Second-order bounds on the inverse-distance sum at B in BO₂⁻

BO₂⁻ is linear, in the order O–B–O along z. It has O–B = 1.26 Å. Ĥ is the Coulomb Hamiltonian of 12 electrons (10 more are frozen) in 10 orbitals: 4σg² 3σu² 1πu⁴ 1πg⁴ of Hartree–Fock (RHF) in aug-cc-pVDZ, and the 4 virtual combinations closest to the STO-3G space. Its rounded integrals define a finite-basis problem, not the continuum one. Energies are in Eh, with totals counted from E(RHF) = −174.572 Eh. The Fock levels are 4σg −0.378 (85% on O), 3σu −0.350 (91% on O), 1πu −0.301 (70% on O), 1πg −0.207 (100% on O), 2πu 0.627 (71% on B), 5σg 0.742 (64% on B) and 4σu 1.508 (62% on B). Percentages are uncertified weights of orbitals on sets of like atoms and, below, of vectors in excitations i → a of the RHF determinant (only the largest are listed).

ψ is the lowest of 1844 ¹Ag states (in D₂h), and A is the inverse-distance sum at B, Σ1/r over the active electrons, with r measured from the B nucleus (in a₀⁻¹). Operators are projected on these states. Enclose ⟨A⟩ in ψ with a width quadratic in the error of the trial states φ: the normalized Møller–Plesset wavefunctions through a given order. A sharp floor under the second level may be used. Bounds are rounded outwards. Widths are taken from the printed bounds; other table entries, intermediate steps and diagnostics use unrounded values.

As exceptions, shares of the width and ratios quoted in the text come from the printed numbers. The bound s on the sine of φ's angle to ψ is rounded up.

The one-electron matrix of A has the rounded eigenvalues 0.386, 0.389 (×2), 0.391 (×2), 0.401, 0.743 (×2), 0.745, 0.903. Filling the unrounded ones from either end with 6 pairs gives A₋ = 4.69 ≤ A ≤ A₊ = 7.86. The second ¹Ag level (90% 1πu → 2πu), rounded down, is β = 0.445. A verified Cholesky factorization of Ĥ − β plus a rank-one term proves that only ψ lies below it (this step needs the whole matrix, and is not timed below). Let E and a be the means in φ, r = (Ĥ − E)φ, σ = ‖r‖ and f = (A − a)φ. By Temple and Eckart, the sine of φ's angle to ψ is at most s = σ/√(σ² + (β − E)²).

For x ⊥ φ, subtracting [Ĥ, |x⟩⟨φ| − |φ⟩⟨x|] from A leaves ⟨A⟩ unchanged since ψ is an eigenstate (the hypervirial theorem). In φ, the mean becomes a′ = a − 2⟨r, x⟩ and the spread ρ = ‖f − Kx‖, where K is Ĥ − E projected off φ. Splitting ψ along and across φ then puts ⟨A⟩ between a′ ∓ 2sρ + s²(A∓ − a′ ∓ 2σ‖x‖), and solving Kx ≈ f removes the term linear in s.

Order 6 has E = −0.0796 and σ = 0.03761, so s = 0.03761/√(0.03761² + 0.5246²) ≈ 0.0716. It has a = 5.3614, ‖f‖ = 0.3865 and ⟨r, f⟩ = 0.000562. On f, K has mean 1.1380 and root mean square 1.1966, so the best multiple is x = (1.1380/1.1966²) f = 0.795 f, with ρ = 0.3865×√(1 − (1.1380/1.1966)²) ≈ 0.119. With x minimizing ρ among m vectors f, Kf, …:
m | ms | ρ | ‖x‖ | a′ | 2sρ | lower | upper
0 | – | 0.387 | 0 | 5.3614 | 0.0553 | 5.30 | 5.43
1 | 17 | 0.119 | 0.307 | 5.3606 | 0.0171 | 5.339 | 5.391
2 | 32 | 0.0924 | 0.331 | 5.3611 | 0.0132 | 5.344 | 5.388
4 | 60 | 0.0254 | 0.385 | 5.3608 | 0.00363 | 5.353 | 5.378
8 | 90 | 0.00299 | 0.392 | 5.3608 | 0.000427 | 5.356 | 5.375
16 | 140 | 4.45×10⁻⁵ | 0.392 | 5.3608 | 6.37×10⁻⁶ | 5.357 | 5.374

At m = 8 the bounds are 5.3608 − 0.000427 − 0.00511×(0.671 + 0.029) and 5.3608 + 0.000427 + 0.00511×(2.499 + 0.029). The two terms in ρ are then 4.5% of the width, against 85% at m = 0. The last x is 45% 1πu → 2πu, 31% 4σg → 5σg and 13% 3σu → 4σu, and its largest contributions to a′ − a are −0.0016 (1πu → 2πu), −0.00090 (4σg → 5σg) and 0.00078 (1πg² → 2πu²).

Diagonalization gives 5.3608, from which these errors are counted. Each row uses the first m within 15% of its best width, and the last column divides its width by 0.0522, the distance from RHF's 5.3086 to the uncertified true 5.3608 (A₋ or A₊ marks a bound no better than that):
φ | dimension | σ | s | error of a | of the last a′ | width at m = 0 | m used | lower | upper | relative width
RHF | 1 | 0.375 | 0.645 | −0.052 | −0.0030 | 2.3 | 2 | 4.7 | 6.7 | 38
order 1 | 55 | 0.172 | 0.318 | −0.036 | −0.00085 | 0.83 | 4 | 5.25 | 5.65 | 7.7
order 2 | 745 | 0.104 | 0.196 | −0.0030 | −0.00069 | 0.44 | 8 | 5.32 | 5.47 | 2.9
order 3 | 1715 | 0.0752 | 0.143 | −0.0043 | −0.00027 | 0.29 | 8 | 5.344 | 5.414 | 1.3
order 4 | 1844 | 0.0576 | 0.110 | 0.00086 | −0.00014 | 0.22 | 8 | 5.351 | 5.392 | 0.79
order 6 | 1844 | 0.0376 | 0.0716 | 0.00063 | −4.7×10⁻⁵ | 0.13 | 8 | 5.356 | 5.375 | 0.36
order 8 | 1844 | 0.0272 | 0.0518 | 0.00035 | −2.0×10⁻⁵ | 0.089 | 8 | 5.3586 | 5.3679 | 0.18

From order 1 to order 8, s falls 6.1-fold, the plain width 9.3-fold and the corrected one 43-fold. The RHF value, 5.308599, is first excluded by order 2, and order 8 proves that correlation in this space raises ⟨A⟩ by 0.0500 to 0.0594 a₀⁻¹. Of the uncertified shift, 0.0522, changes of occupation (chiefly 3σu −0.015, 1πu −0.034, 1πg −0.041, 2πu +0.074 and 5σg +0.022) supply 0.0252. The other 0.0270 is off-diagonal, A_pq times the density matrix, with its largest terms from 1πu–2πu (4×0.136×0.0482 ≈ 0.026), 4σg–5σg (2×0.157×0.0194 ≈ 0.0061) and 3σu–4σu (2×0.187×(−0.0139) ≈ −0.0052).

Changing O–B from 1.26 Å, with new orbitals, order 8 gives:
O–B | RHF | range | s | m | ρ | a′ | lower | upper
1.10 Å | 5.813 | [5.23, 8.1] | 0.0040 | 16 | 1.2×10⁻⁵ | 5.847760 | 5.847749 | 5.847795
1.50 Å | 4.779 | [4.06, 7.58] | 0.88 | 1 | 0.34 | 4.8 | A₋ | A₊
1.70 Å | 4.471 | [3.64, 7.36] | no bound | – | – | – | – | –
2.00 Å | 4.166 | [3.14, 7.07] | no bound | – | – | – | – | –